Two qubits with YY coupling, and one mode with transverse coupling

With Pauli matrices X, Y, Z and an untruncated oscillator a, in units of a's quantum,
H = 0.25(Z₁ + Z₂) − 0.5Y₁Y₂ + a†a + 0.8(X₁ + X₂)(a + a†).
Bound the ground energy E from below, by sums of squares and by constraints on the ground state's moments.

Bounds are rounded outwards (lower ones down, upper ones up). Gaps and percentages come from the printed numbers, unless stated otherwise.

H is real and commutes with Z₁Z₂(−1)^(a†a) and the relabelling (2 → 1, 1 → 2). A Ritz state with up to 20 quanta gives E ≤ −2.616774, which is S ≈ 1.91 below the uncoupled level at −0.707. Dropping the square A†A with A = 0.8(X₁ + X₂) + a leaves −1.28 + 0.25(Z₁ + Z₂) − 1.28X₁X₂ − 0.5Y₁Y₂, so E ≥ −3.0600, a gap of 0.23 S.

Any other squares A†A may be dropped too, if what remains acts on the qubits alone. Letting A combine a, a† and qubit operators of the same symmetry gives −2.7292, closing 75% of that gap. Further terms in A, the best pair first, with the runners-up in brackets:
Z₁Z₂a and Z₁Z₂a†: −2.6521, 92% closed (in their place, the pair with Y₁Y₂a would reach about −2.6526 and that with X₁X₂a −2.7287).

Rounded, such a certificate is H = R + Σ Qᵢⱼvᵢ†vⱼ, with Q positive semidefinite and given by its lower triangle:
v = (X₁ + X₂, i(Y₁ + Y₂), X₁Z₂ + Z₁X₂, i(Y₁Z₂ + Z₁Y₂), a, a†, Z₁Z₂a, Z₁Z₂a†),
Q = [0.328; −0.037, 0.072; 0.013, −0.069, 0.072; −0.068, 0.013, −0.037, 0.328; 0.379, −0.017, −0.017, −0.021, 0.481; 0.021, −0.017, 0.017, −0.021, 0, 0.019; −0.021, −0.017, −0.017, 0.379, 0.018, 0, 0.481; −0.021, 0.017, −0.017, 0.021, 0, −0.018, 0, 0.019].
Expanding reproduces H's terms with oscillators, here up to adjoints and relabelling:
X₁a: 0.379 + 0.021 + 0.379 + 0.021 = 0.8
a†a: 0.481 + 0.019 + 0.481 + 0.019 = 1
iY₁a: 0.017 − 0.017 + 0.017 − 0.017 = 0
X₁Z₂a: −0.017 + 0.017 − 0.017 + 0.017 = 0
iY₁Z₂a: 0.021 − 0.021 + 0.021 − 0.021 = 0
Z₁Z₂a†a: 2·0.018 − 2·0.018 = 0
What remains is R = −1.638 + 0.05(Z₁ + Z₂) − 1.036X₁X₂ − 0.516Y₁Y₂ − 0.512Z₁Z₂, whose lowest eigenvalue gives E ≥ −2.68. This short version closes 86% of the first gap.

Allowing every A that is linear in the oscillator is the same as minimizing ⟨H⟩ over moments of degree 2 with all ⟨A†A⟩ ≥ 0, and gives −2.6521. An eigenstate also has ⟨[H, O]⟩ = 0, which that optimum violates. Of the most violated cases, these four gain most, with shares from unrounded bounds:
[H, X₁a] = −0.8 − 0.8X₁X₂ − X₁a + 0.5iY₁a + iZ₁Y₂a has the mean 0.10. Imposed alone, it closes 31% of what is left.
[H, X₁X₂a²] = −1.6(X₁a + X₂a) − 2X₁X₂a² + 0.5i(X₁Y₂a² + Y₁X₂a²) has the mean 0.037. Imposed alone, it closes under 1% of what is left.
[H, iY₁Z₂a] = 0.8(Y₁Y₂ − Z₁Z₂) + X₂a + 0.5X₁Z₂a − iY₁Z₂a + 1.6(Y₁Y₂a² + Y₁Y₂a†a − Z₁Z₂a² − Z₁Z₂a†a) has the mean 0.10. Imposed alone, it closes under 1% of what is left.
[H, X₁Z₂a] = −0.8Z₂ − 0.8iX₁Y₂ − X₁Z₂a + 0.5iY₁Z₂a − 1.6i(X₁Y₂a² + X₁Y₂a†a) has the mean −0.0096. Imposed alone, it closes under 1% of what is left.
A ground state has ⟨O†[H, O]⟩ ≥ 0 as well, since O cannot lower its energy. One case limits the fourth moment:
O = a²: ⟨1.6(X₁a†²a + X₂a†²a) + 2a†²a²⟩ ≤ 0.

In the table O runs over the products whose commutator fits the degree, and ⟨Oᵢ†[H, Oⱼ]⟩ is a positive matrix.
constraints | moments | lower bound | gap/S | time
degree 2: squares | 19 | −2.6521 | 0.018 | 10 ms
and [H, O] | 19 | −2.6229 | 0.0032 | 10 ms
and O†[H, O] | 19 | −2.6228 | 0.0032 | 40 ms
degree 4: squares alone | 44 | −2.6521 | 0.018 | 40 ms
and O†[H, O] for O = a² | 44 | −2.6231 | 0.0033 | 20 ms
and [H, O] | 44 | −2.6185 | 9.0e-4 | 30 ms
and O†[H, O] | 44 | −2.616800* | 1.4e-5 | 90 ms
*Proved, but the solver was too inaccurate to tell whether these constraints give more.
Squares of degree 4 alone gain nothing, as their quartic terms cannot cancel. The solver's residuals are bounded with the ground state's ‖aᵏψ‖ ≤ 1.6ᵏ, which follows from taking those powers for O. Maximizing ⟨H⟩ under the last row's constraints gives E ≤ −2.6144 with no trial state.

With ⟨H⟩ held below the Ritz bound, the sixth row encloses these moments of the equal mixture of ground states:
moment | first row's optimum (uncertified) | proved
⟨Z₁⟩ | −0.078 | [−0.105, −0.098]
⟨Y₁Y₂⟩ | 0.192 | [0.11, 0.13]
⟨X₁a⟩ | −1.546 | [−1.56, −1.54]
⟨a²⟩ | 2.474 | [2.46, 2.49]
⟨a†a⟩ | 2.432 | [2.42, 2.48]